Both bounds from the moments of r₁₂: masses 4/3 and 1 with the repulsion e^(−r)/(2r)

In the 3D continuum, two particles around a fixed centre have, in scaled units,
H = 3p₁²/8 + p₂²/2 − 1/r₁ − 1/r₂ + V, with V = e^(−r₁₂)/(2r₁₂).
Bound the lowest energy E.

Final and intermediate bounds are rounded outwards (lower ones down, upper ones up), with their terms rounded in the safe direction and Δ down. Gaps come from the printed bounds.

1. The bare state. Without V the ground state is φ = exp(−4r₁/3 − r₂), at −7/6, and the next level is 3/8 higher. That alone gives E ≥ −1.16667. Convolving the two clouds gives u = r₁₂ the density −(18432u/343 − 1024u²/49)e^(−2u) + (18432u/343 + 768u²/49)e^(−8u/3), so
⟨u⟩ = 5295/2744, ⟨u²⟩ = 75/16, ⟨u³⟩ ≈ 13.6750, ⟨u⁴⟩ = 23805/512;
⟨ue^(u)⟩ ≈ 53.3149, ⟨u²e^(u)⟩ ≈ 250.162, ⟨u³e^(u)⟩ ≈ 1406.09, ⟨u⁴e^(u)⟩ ≈ 9214.78, ⟨u⁵e^(u)⟩ ≈ 69044.5;
⟨e^(−u)/u⟩ ≈ 0.230966, ⟨e^(−u)⟩ ≈ 0.210052, ⟨ue^(−u)⟩ ≈ 0.267894, ⟨u²e^(−u)⟩ ≈ 0.434793, ⟨u³e^(−u)⟩ ≈ 0.852487.

2. Lower bounds. For any f(u), write ⟨f⟩φ as fφ plus a part orthogonal to φ. A state's overlap with the first is limited by its ⟨V⟩, and with the second by its excitation energy, through Cauchy–Schwarz. So E ≥ −7/6 + Δ whenever 0 < Δ < 3/8 and ⟨f⟩²/Δ ≥ ⟨f²/V⟩ + Var f/(3/8 − Δ).
f = 1 is Bazley's choice: ⟨1/V⟩ ≤ 106.63 allows Δ = 0.00937, so E ≥ −1.15730.
f = 1 − 0.16u: f² = 1 − 0.32u + 0.0256u², ⟨f⟩ ≥ 0.69125, ⟨f²/V⟩ ≤ 18.518 and Var f ≤ 0.02468. As 0.69125²/0.02570 ≥ 18.518 + 0.02468/(3/8 − 0.02570), E ≥ −1.14097.
f = 1 − 0.31u + 0.0214u²: f² = 1 − 0.62u + 0.1389u² − 0.013268u³ + 0.00045796u⁴, ⟨f⟩ ≥ 0.50211, ⟨f²/V⟩ ≤ 5.7566 and Var f ≤ 0.04244. As 0.50211²/0.04284 ≥ 5.7566 + 0.04244/(3/8 − 0.04284), E ≥ −1.12383.

3. Upper bounds. The trial state g(u)φ lies ⟨(7/8)g′² + Vg²⟩/⟨g²⟩ above −7/6.
g = 1: E ≤ −7/6 + 0.11549 ≤ −1.05117.
g = 1 + 0.17u: g² = 1 + 0.34u + 0.0289u² and g′² = 0.0289, so E ≤ −7/6 + (0.02529 + 0.15507)/1.7915 ≤ −1.06599.
g = 1 + 0.2u − 0.009u²: g² = 1 + 0.4u + 0.022u² − 0.0036u³ + 0.000081u⁴ and g′² = 0.04 − 0.0072u + 0.000324u², so E ≤ −7/6 + (0.02418 + 0.15970)/1.8295 ≤ −1.06615.

Result: −1.12383 ≤ E ≤ −1.06615. Relative to the trial energy's rise above step 1, 0.10052, the gaps are 90.7% (constant f), 74.4% (linear f) and 57.4% (quadratic f).

Second case. Two particles around a fixed centre have, in scaled units,
H = 3p₁²/8 + p₂²/2 − 1/r₁ − 1/r₂ + V, with V = e^(−r₁₂)/(3r₁₂).

1. The bare state. Without V the ground state is φ = exp(−4r₁/3 − r₂), at −7/6, and the next level is 3/8 higher. That alone gives E ≥ −1.16667. Convolving the two clouds gives u = r₁₂ the density −(18432u/343 − 1024u²/49)e^(−2u) + (18432u/343 + 768u²/49)e^(−8u/3), so
⟨u⟩ = 5295/2744, ⟨u²⟩ = 75/16, ⟨u³⟩ ≈ 13.674995, ⟨u⁴⟩ = 23805/512;
⟨ue^(u)⟩ ≈ 53.314873, ⟨u²e^(u)⟩ ≈ 250.16218, ⟨u³e^(u)⟩ ≈ 1406.0911, ⟨u⁴e^(u)⟩ ≈ 9214.7842, ⟨u⁵e^(u)⟩ ≈ 69044.539;
⟨e^(−u)/u⟩ ≈ 0.23096590, ⟨e^(−u)⟩ ≈ 0.21005207, ⟨ue^(−u)⟩ ≈ 0.26789409, ⟨u²e^(−u)⟩ ≈ 0.43479265, ⟨u³e^(−u)⟩ ≈ 0.85248718.

2. Lower bounds. Now E ≥ −7/6 + Δ whenever 0 < Δ < 3/8 and ⟨f⟩²/Δ ≥ ⟨f²/V⟩ + Var f/(3/8 − Δ).
f = 1 is Bazley's choice: ⟨1/V⟩ ≤ 159.95 allows Δ = 0.00625, so E ≥ −1.16042.
f = 1 − 0.16u: f² = 1 − 0.32u + 0.0256u², ⟨f⟩ ≥ 0.69125, ⟨f²/V⟩ ≤ 27.777 and Var f ≤ 0.02468. As 0.69125²/0.01715 ≥ 27.777 + 0.02468/(3/8 − 0.01715), E ≥ −1.14952.
f = 1 − 0.31u + 0.0214u²: f² = 1 − 0.62u + 0.1389u² − 0.013268u³ + 0.00045796u⁴, ⟨f⟩ ≥ 0.50211, ⟨f²/V⟩ ≤ 8.6348 and Var f ≤ 0.04244. As 0.50211²/0.02878 ≥ 8.6348 + 0.04244/(3/8 − 0.02878), E ≥ −1.13789.

3. Upper bounds. The trial state g(u)φ lies ⟨(7/8)g′² + Vg²⟩/⟨g²⟩ above −7/6.
g = 1: E ≤ −7/6 + 0.076989 ≤ −1.08967.
g = 1 + 0.1u: g² = 1 + 0.2u + 0.01u² and g′² = 0.01, so E ≤ −7/6 + (0.00875 + 0.091886)/1.4328 ≤ −1.09642.
g = 1 + 0.13u − 0.007u²: g² = 1 + 0.26u + 0.0029u² − 0.00182u³ + 0.000049u⁴ and g′² = 0.0169 − 0.00364u + 0.000196u², so E ≤ −7/6 + (0.009446 + 0.095203)/1.4926 ≤ −1.09655.

Result: −1.13789 ≤ E ≤ −1.09655. Relative to the trial energy's rise above step 1, 0.07012, the gaps are 91.1% (constant f), 75.5% (linear f) and 59.0% (quadratic f).

Third case. Two particles around a fixed centre have, in scaled units,
H = 3p₁²/8 + p₂²/2 − 1/r₁ − 1/r₂ + V, with V = e^(−r₁₂)/(4r₁₂).

1. The bare state. Without V the ground state is φ = exp(−4r₁/3 − r₂), at −7/6, and the next level is 3/8 higher. That alone gives E ≥ −1.16667. Convolving the two clouds gives u = r₁₂ the density −(18432u/343 − 1024u²/49)e^(−2u) + (18432u/343 + 768u²/49)e^(−8u/3), so
⟨u⟩ = 5295/2744, ⟨u²⟩ = 75/16, ⟨u³⟩ ≈ 13.6750, ⟨u⁴⟩ = 23805/512;
⟨ue^(u)⟩ ≈ 53.3149, ⟨u²e^(u)⟩ ≈ 250.162, ⟨u³e^(u)⟩ ≈ 1406.09, ⟨u⁴e^(u)⟩ ≈ 9214.78, ⟨u⁵e^(u)⟩ ≈ 69044.5;
⟨e^(−u)/u⟩ ≈ 0.230966, ⟨e^(−u)⟩ ≈ 0.210052, ⟨ue^(−u)⟩ ≈ 0.267894, ⟨u²e^(−u)⟩ ≈ 0.434793, ⟨u³e^(−u)⟩ ≈ 0.852487.

2. Lower bounds. Now E ≥ −7/6 + Δ whenever 0 < Δ < 3/8 and ⟨f⟩²/Δ ≥ ⟨f²/V⟩ + Var f/(3/8 − Δ).
f = 1 is Bazley's choice: ⟨1/V⟩ ≤ 213.26 allows Δ = 0.00468, so E ≥ −1.16199.
f = 1 − 0.16u: f² = 1 − 0.32u + 0.0256u², ⟨f⟩ ≥ 0.69125, ⟨f²/V⟩ ≤ 37.036 and Var f ≤ 0.02468. As 0.69125²/0.01287 ≥ 37.036 + 0.02468/(3/8 − 0.01287), E ≥ −1.15380.
f = 1 − 0.31u + 0.0214u²: f² = 1 − 0.62u + 0.1389u² − 0.013268u³ + 0.00045796u⁴, ⟨f⟩ ≥ 0.50211, ⟨f²/V⟩ ≤ 11.514 and Var f ≤ 0.04244. As 0.50211²/0.02167 ≥ 11.514 + 0.04244/(3/8 − 0.02167), E ≥ −1.14500.

3. Upper bounds. The trial state g(u)φ lies ⟨(7/8)g′² + Vg²⟩/⟨g²⟩ above −7/6.
g = 1: E ≤ −7/6 + 0.057742 ≤ −1.10892.
g = 1 + 0.07u: g² = 1 + 0.14u + 0.0049u² and g′² = 0.0049, so E ≤ −7/6 + (0.004288 + 0.065422)/1.2931 ≤ −1.11275.
g = 1 + 0.1u − 0.006u²: g² = 1 + 0.2u − 0.002u² − 0.0012u³ + 0.000036u⁴ and g′² = 0.01 − 0.0024u + 0.000144u², so E ≤ −7/6 + (0.005289 + 0.067988)/1.3618 ≤ −1.11285.

Result: −1.14500 ≤ E ≤ −1.11285. Relative to the trial energy's rise above step 1, 0.05382, the gaps are 91.3% (constant f), 76.1% (linear f) and 59.7% (quadratic f).